3-state Potts model on the checkerboard lattice, with J₁, J₂, J₂′, J₄ and J₅

The infinite checkerboard lattice consists of the integer points (x, y) with x + y odd, with metric R² = x² + y². Only symmetries that also keep the grid of points with x and y both even count. Each site has one of 3 colours s, and H = Σ J δ(sᵢ, sⱼ), counting each pair once, with couplings labelled by symmetry class.

class | R² | example | pairs per site
1 | 2 | (1,0) to (0,1) | 2
2 | 4 | (−1,0) to (1,0) | 1
2′ | 4 | (0,1) to (2,1) | 1
4 | 10 | (3,0) to (0,1) | 4
5 | 16 | (−3,0) to (1,0) | 1

Bound the ground-state energy per site, E₀, for (J₁, J₂, J₂′, J₄, J₅) = (5, −2, 4, −3, 2), (−10, 2, 5, 1, 1), (4, 3, −2, −2, −4), (4, −1, 1, 1, 1), (6, 2, 1, −1, 1) and (12, 9, 10, −10, −8).

With spatial averages P = ⟨δ(sᵢ, sⱼ)⟩, the energy per site is E = 2J₁P₁ + J₂P₂ + J₂′P₂′ + 4J₄P₄ + J₅P₅. An inequality that holds in every state of a small cluster can be averaged over all the cluster's symmetry images. That makes it a linear constraint on these moments in any configuration, periodic or not. Below, a, b, c, … are the values on a cluster's sites, in order, and brackets give the classes of their pairs. Each step adds a constraint that the last optimum violates, and minimizes E again. The steps were picked from a wider search, with the final certificate known.

For (5, −2, 4, −3, 2), E = 10P₁ − 2P₂ + 4P₂′ − 12P₄ + 2P₅. Term by term, E ≥ −14 at the moments (P₁, P₂, P₂′, P₄, P₅) = (0, 1, 0, 1, 0).
On the triangle a (1,0), b (−2,1), c (1,2) [ac in class 2′; ab, bc in 4], weights 1, −1, 1 give ⟨Σ N²⟩ = 3 + 2P₂′ − 4P₄ ≥ 1, or L₁ = 1 + P₂′ − 2P₄ ≥ 0. Here N is the total weight of the sites of one colour, and 3 integers with a given sum have the least Σ N² when as equal as possible. It was −1 at the last optimum; now linear programming gives E ≥ −10 at (0, 1, 1, 1, 0).
On the triangle a (1,0), b (3,0), c (0,1) [ac in 1; ab in 2; bc in 4], weights 1, −1, 1 give ⟨Σ N²⟩ = 3 + 2P₁ − 2P₂ − 2P₄ ≥ 1, or L₂ = 1 + P₁ − P₂ − P₄ ≥ 0. It was −1; now E ≥ −8 at (0, 0, 1, 1, 0).
On (0,−1), (3,0), (0,1) [ac in 2; ab, bc in 4], weights 1, −1, 1 give ⟨Σ N²⟩ = 3 + 2P₂ − 4P₄ ≥ 1, or L₃ = 1 + P₂ − 2P₄ ≥ 0. It was −1; now E ≥ −22/3 at (0, 1/3, 1/3, 2/3, 0).
On the square a (1,0), b (0,1), c (2,1), d (1,2) [ab, ac, bd, cd in 1; ad, bc in 2′], unit weights give ⟨Σ N²⟩ = 4 + 8P₁ + 4P₂′ ≥ 4+1+1, or L₄ = −1 + 4P₁ + 2P₂′ ≥ 0. It was −1/3; now E ≥ −55/8 at (1/16, 3/8, 3/8, 11/16, 0).
On a (0,−1), b (1,0), c (3,0), d (0,1) [ab, bd in 1; ad, bc in 2; ac, cd in 4], weights 1, 1, −1, 1 give ⟨Σ N²⟩ = 4 + 4P₁ − 4P₄ ≥ 1+1, or L₅ = 1 + 2P₁ − 2P₄ ≥ 0. It was −1/4; now E ≥ −25/4 at (1/8, 1/2, 1/4, 5/8, 0).
The certificate is E + 25/4 = (5/2)L₁ + 2L₂ + (3/4)L₄ + (5/2)L₅ + 2P₅, in which no term is negative. From above, a search of periodic cells suggests colour 1 at (1,−2), (0,1), (3,2), (0,3); colour 2 at (1,0), (3,0), (−2,1), (2,3); otherwise colour 3, with periods (4,4), (4,−4) (16-site 2√2×2√2 cell). Per cell 4 of 32, 8 of 16, 4 of 16, 40 of 64 and 0 of 16 pairs are alike, which matches the optimum, so E₀ = −25/4.
Relative to the ordering energy (a uniformly random configuration’s energy minus this one’s), 2/3 + 25/4 = 83/12, the gap went 112%, 54%, 25%, 16%, 9.0%, 0, and dropping one constraint reopens it to 18% (L₁), 14% (L₂), 11% (L₄) or 9.0% (L₅). For general couplings the multipliers are (J₂′ − J₁ − 2J₄)/2 on L₁, −J₂ on L₂, (J₁ + J₂′ + 2J₄)/4 on L₄, (J₁ + J₂ − J₂′ − 2J₄)/2 on L₅ and J₅ on P₅. Varying J₄ alone, the proof holds for −9/2 ≤ J₄ ≤ −1/2. Below −9/2 the structure is beaten by colour 1 where 3x + y ≡ 1, 3 mod 8; otherwise colour 2 (8-site cell), with moments (1/4, 1/2, 1/2, 3/4, 0).

For (−10, 2, 5, 1, 1), E = −20P₁ + 2P₂ + 5P₂′ + 4P₄ + P₅. With L₁ to L₅, E ≥ −20 at (1, 0, 0, 0, 0).
On (1,0), (0,1), (2,1) [ab, ac in 1; bc in 2′], weights −1, 1, 1 give ⟨Σ N²⟩ = 3 − 4P₁ + 2P₂′ ≥ 1, or L₆ = 1 − 2P₁ + P₂′ ≥ 0. It was −1; now E ≥ −15 at (1, 0, 1, 0, 0).
On (−1,0), (1,0), (0,1) [ac, bc in 1; ab in 2], weights 1, 1, −1 give ⟨Σ N²⟩ = 3 − 4P₁ + 2P₂ ≥ 1, or L₇ = 1 − 2P₁ + P₂ ≥ 0. It was −1; now E ≥ −13 at (1, 1, 1, 0, 0).
On the sites of L₂, weights −1, 1, 1 give ⟨Σ N²⟩ = 3 − 2P₁ − 2P₂ + 2P₄ ≥ 1, or L₈ = 1 − P₁ − P₂ + P₄ ≥ 0. It was −1; now E ≥ −11 at (2/3, 1/3, 1/3, 0, 0).
On the sites of L₅, weights 1, −1, 1, 1 give ⟨Σ N²⟩ = 4 − 4P₁ + 4P₄ ≥ 1+1, or L₉ = 1 − 2P₁ + 2P₄ ≥ 0. It was −1/3; now E ≥ −21/2 at (3/4, 1/2, 1/2, 1/4, 0).
The certificate is E + 21/2 = 5L₆ + 3L₇ + L₈ + (3/2)L₉ + P₅. Take colour 1 where x − y ≡ 1, 3 mod 8; otherwise colour 2 (8-site cell). Per cell 12 of 16, 4 of 8, 4 of 8, 8 of 32 and 0 of 8 pairs are alike, which matches the optimum, so E₀ = −21/2.
Relative to the ordering energy, −8/3 + 21/2 = 47/6, the gap went 121%, 57%, 32%, 6.4%, 0, and dropping one constraint reopens it to 36% (L₆), 32% (L₇), 6.4% (L₈) or 6.4% (L₉). The simpler choice of colour 1 where x − y ≡ 0 mod 3; colour 2 for 1; otherwise colour 3 (6-site cell) has moments (1/2, 0, 0, 0, 0), so the certificate's nonzero term is L₈ = 1/2, and it lies 1/2 above the lower bound.

For (4, 3, −2, −2, −4), E = 8P₁ + 3P₂ − 2P₂′ − 8P₄ − 4P₅. With L₁ to L₉, E ≥ −10 at (0, 0, 1, 1/2, 1).
On (−3,0), (1,0), (0,1) [bc in 1; ac in 4; ab in 5], weights −1, 1, 1 give ⟨Σ N²⟩ = 3 + 2P₁ − 2P₄ − 2P₅ ≥ 1, or L₁₀ = 1 + P₁ − P₄ − P₅ ≥ 0. It was −1/2; now E ≥ −8 at (0, 0, 1, 1/2, 1/2).
On (1,0), (−2,1), (0,1) [ac in 1; bc in 2′; ab in 4], weights 1, −1, 1 give ⟨Σ N²⟩ = 3 + 2P₁ − 2P₂′ − 2P₄ ≥ 1, or L₁₁ = 1 + P₁ − P₂′ − P₄ ≥ 0. It was −1/2; now E ≥ −7 at (0, 0, 1/2, 1/2, 1/2).
On a (0,−1), b (−3,0), c (1,0), d (0,1) [ac, cd in 1; ad in 2; ab, bd in 4; bc in 5], weights 1, −1, 1, 1 give ⟨Σ N²⟩ = 4 + 4P₁ + 2P₂ − 4P₄ − 2P₅ ≥ 1+1, or L₁₂ = 1 + 2P₁ + P₂ − 2P₄ − P₅ ≥ 0. It was −1/2; now E ≥ −6 at (0, 0, 1, 0, 1).
The certificate is E + 6 = 2L₁₀ + 2L₁₁ + 2L₁₂ + P₂. Take colour 1 at (0,1), (2,1); colour 2 at (1,0), (1,2); otherwise colour 3, with periods (4,0), (0,4) (8-site 2×2 cell). Per cell 4 of 16, 0 of 8, 8 of 8, 8 of 32 and 8 of 8 pairs are alike, and the moments are (1/4, 0, 1, 1/4, 1), so E₀ = −6.
Relative to the ordering energy, −1 + 6 = 5, the gap went 80%, 40%, 20%, 0, and dropping one constraint reopens it to 10% (L₁₁) or 20% (L₁₂). Dropping just L₁₀ costs nothing. The simpler choice of colour 1 where y ≡ 0 mod 3; colour 2 for 1; otherwise colour 3 (6-site cell) has moments (0, 1/2, 1/2, 1/2, 1/2), so the certificate's nonzero term is P₂ = 1/2, and it lies 1/2 above the lower bound.

For (4, −1, 1, 1, 1), E = 8P₁ − P₂ + P₂′ + 4P₄ + P₅. With L₁ to L₁₂, E ≥ −1/2 at (0, 1, 1/2, 0, 0).
On (−1,0), (1,0), (3,0) [ab, bc in 2; ac in 5], weights 1, −1, 1 give ⟨Σ N²⟩ = 3 − 4P₂ + 2P₅ ≥ 1, or L₁₃ = 1 − 2P₂ + P₅ ≥ 0. It was −1; now E ≥ 0 at (0, 1/2, 1/2, 0, 0).
On a (−1,0), b (3,0), c (0,1), d (2,1) [ac, bd in 1; cd in 2′; ad, bc in 4; ab in 5], unit weights give ⟨Σ N²⟩ = 4 + 4P₁ + 2P₂′ + 4P₄ + 2P₅ ≥ 4+1+1, or L₁₄ = −1 + 2P₁ + P₂′ + 2P₄ + P₅ ≥ 0. It was −1/2; now E ≥ 1/4 at (0, 3/4, 1/2, 0, 1/2).
The certificate is E − 1/4 = (1/4)L₄ + (1/2)L₁₃ + (1/2)L₁₄ + 6P₁ + 3P₄. Take colour 1 where 2x + y ≡ 1, 3 mod 8; colour 2 for 5, 7; otherwise colour 3 (8-site cell). Per cell 0 of 16, 6 of 8, 4 of 8, 0 of 32 and 4 of 8 pairs are alike, which matches the optimum, so E₀ = 1/4.
Relative to the ordering energy, 13/3 − 1/4 = 49/12, the gap went 18%, 6.1%, 0, and dropping one constraint reopens it to 6.1% (L₄), 6.1% (L₁₃) or 6.1% (L₁₄). As P₂ = 3/4 − (1/4)L₄ − (1/2)L₁₃ + (1/2)L₁₄ − P₄, any configuration within ε of E₀ has 3/4 − ε ≤ P₂ ≤ 3/4 + ε.

For (6, 2, 1, −1, 1), E = 12P₁ + 2P₂ + P₂′ − 4P₄ + P₅. With L₁ to L₁₄, E ≥ −3/2 at (0, 0, 1/2, 1/2, 0).
On the square a (0,−1), b (−1,0), c (1,0), d (0,1) [ab, ac, bd, cd in 1; ad, bc in 2], unit weights give ⟨Σ N²⟩ = 4 + 8P₁ + 4P₂ ≥ 4+1+1, or L₁₅ = −1 + 4P₁ + 2P₂ ≥ 0. It was −1; now E ≥ −1/2 at (0, 1/2, 1/2, 1/2, 0).
On a (0,−1), b (−1,0), c (1,0), d (3,0), e (0,1), with [ab] for δ(a, b), add these lines, whose means follow the arrows:
  2([ac] + [ce]) + [ab] + [be] → 6P₁
  [ae] − 2[cd] → −P₂
  −([ad] + [de]) → −2P₄
  [bd] → P₅
Over 3⁵ states the least sum is −1, so L₁₆ = 1 + 6P₁ − P₂ − 2P₄ + P₅ ≥ 0. It was −1/2; now E ≥ −1/3 at (1/12, 1/3, 1/3, 7/12, 0).
On a (0,−1), b (2,−1), c (−1,0), d (1,0), e (3,0), f (0,1), g (2,1), k (−1,2), l (1,2), m (3,2), o (0,3), p (2,3), add:
  3([df] + [dg] + [fl] + [gl]) + 2([ad] + [bd] + [cf] + [eg] + [fk] + [gm] + [lo] + [lp]) + [ac] + [be] + [ko] + [mp] → 32P₁
  −([ae] + [ak] + [al] + [bc] + [bl] + [bm] + [cg] + [co] + [do] + [dp] + [ef] + [ep] + [fm] + [gk] + [kp] + [mo]) → −16P₄
  [ao] + [bp] + [ce] + [km] → 4P₅
Over 3¹² states the least sum is −6, so L₁₇ = 3 + 16P₁ − 8P₄ + 2P₅ ≥ 0. It was −1/3; now E ≥ −1/4 at (1/8, 1/4, 1/4, 5/8, 0).
The certificate is E + 1/4 = (1/2)L₄ + L₅ + L₁₅ + (1/4)L₁₇ + (1/2)P₅. Take colour 1 where 3x + y ≡ 1 mod 8; colour 2 for 7; otherwise colour 3 (8-site cell). Per cell 2 of 16, 2 of 8, 2 of 8, 20 of 32 and 0 of 8 pairs are alike, which matches the optimum, so E₀ = −1/4.
Relative to the ordering energy, 4 + 1/4 = 17/4, the gap went 29%, 5.9%, 2.0%, 0, and dropping one constraint reopens it to 5.9% (L₄), 18% (L₁₅) or 2.0% (L₁₇). Dropping just L₅ costs nothing. For general couplings the multipliers are J₂′/2 on L₄, J₂ + J₂′ − J₁ − 4J₄ on L₅, J₂/2 on L₁₅, (J₁ − J₂ − J₂′ + 2J₄)/4 on L₁₇ and (J₂ + J₂′ + 2J₅ − J₁ − 2J₄)/2 on P₅. Varying J₂ alone, the proof holds for 1 ≤ J₂ ≤ 3. Below 1 the structure is beaten by colour 1 where y ≡ 0 mod 3; colour 2 for 1; otherwise colour 3 (6-site cell), with moments (0, 1/2, 1/2, 1/2, 1/2).

For (12, 9, 10, −10, −8), E = 24P₁ + 9P₂ + 10P₂′ − 40P₄ − 8P₅. With L₁ to L₁₇, E ≥ −77/4 at (1/8, 1/4, 1/4, 5/8, 1/4).
On the sites of L₁₇, add:
  8([ac] + [be] + [ko] + [mp]) + 6([ad] + [bd] + [cf] + [df] + [dg] + [eg] + [fk] + [fl] + [gl] + [gm] + [lo] + [lp]) → 104P₁
  6([af] + [bg] + [cd] + [de] + [fo] + [gp] + [kl] + [lm]) → 48P₂
  3([ab] + [ck] + [em] + [op]) → 12P₂′
  −9([ae] + [ak] + [bc] + [bm] + [co] + [ep] + [kp] + [mo]) − 10([al] + [bl] + [cg] + [do] + [dp] + [ef] + [fm] + [gk]) → −152P₄
  −10([ao] + [bp] + [ce] + [km]) → −40P₅
Over 3¹² states the least sum is −70, so L₁₈ = 35 + 52P₁ + 24P₂ + 6P₂′ − 76P₄ − 20P₅ ≥ 0. It was −7/2; now E ≥ −507/28 at (3/14, 9/28, 1/14, 15/28, 19/28).
On a cluster of 12 sites, optimized weights (not listed), checked on all 3¹² states, give L₁₉ = 36 + 44P₁ + 12P₂ + 17P₂′ − 72P₄ − 22P₅ ≥ 0. It was −3; now E ≥ −18 at (1/4, 0, 0, 1/2, 1/2).
The certificate is E + 18 = (67/14)L₁ + (3/7)L₃ + (29/28)L₄ + (9/28)L₁₈ + (1/14)L₁₉. Take colour 1 where 3x + y ≡ 1 mod 8; colour 2 for 5; otherwise colour 3 (8-site cell). Per cell 4 of 16, 0 of 8, 0 of 8, 16 of 32 and 4 of 8 pairs are alike, which matches the optimum, so E₀ = −18.
Relative to the ordering energy, −5/3 + 18 = 49/3, the gap went 7.7%, 0.66%, 0, and dropping one constraint reopens it to 6.4% (L₁), 1.8% (L₄), 3.8% (L₁₈) or 0.66% (L₁₉). Dropping just L₃ costs nothing. The simpler choice of colour 1 where y ≡ 0 mod 3; colour 2 for 1; otherwise colour 3 (6-site cell) has moments (0, 1/2, 1/2, 1/2, 1/2), so the certificate's nonzero terms are L₁ = 1/2, L₃ = 1/2, L₁₈ = 2 and L₁₉ = 7/2, and it lies (67/14)·(1/2) + (3/7)·(1/2) + (9/28)·2 + (1/14)·(7/2) = 7/2 above the lower bound.

The searches whose results were kept took 1 s.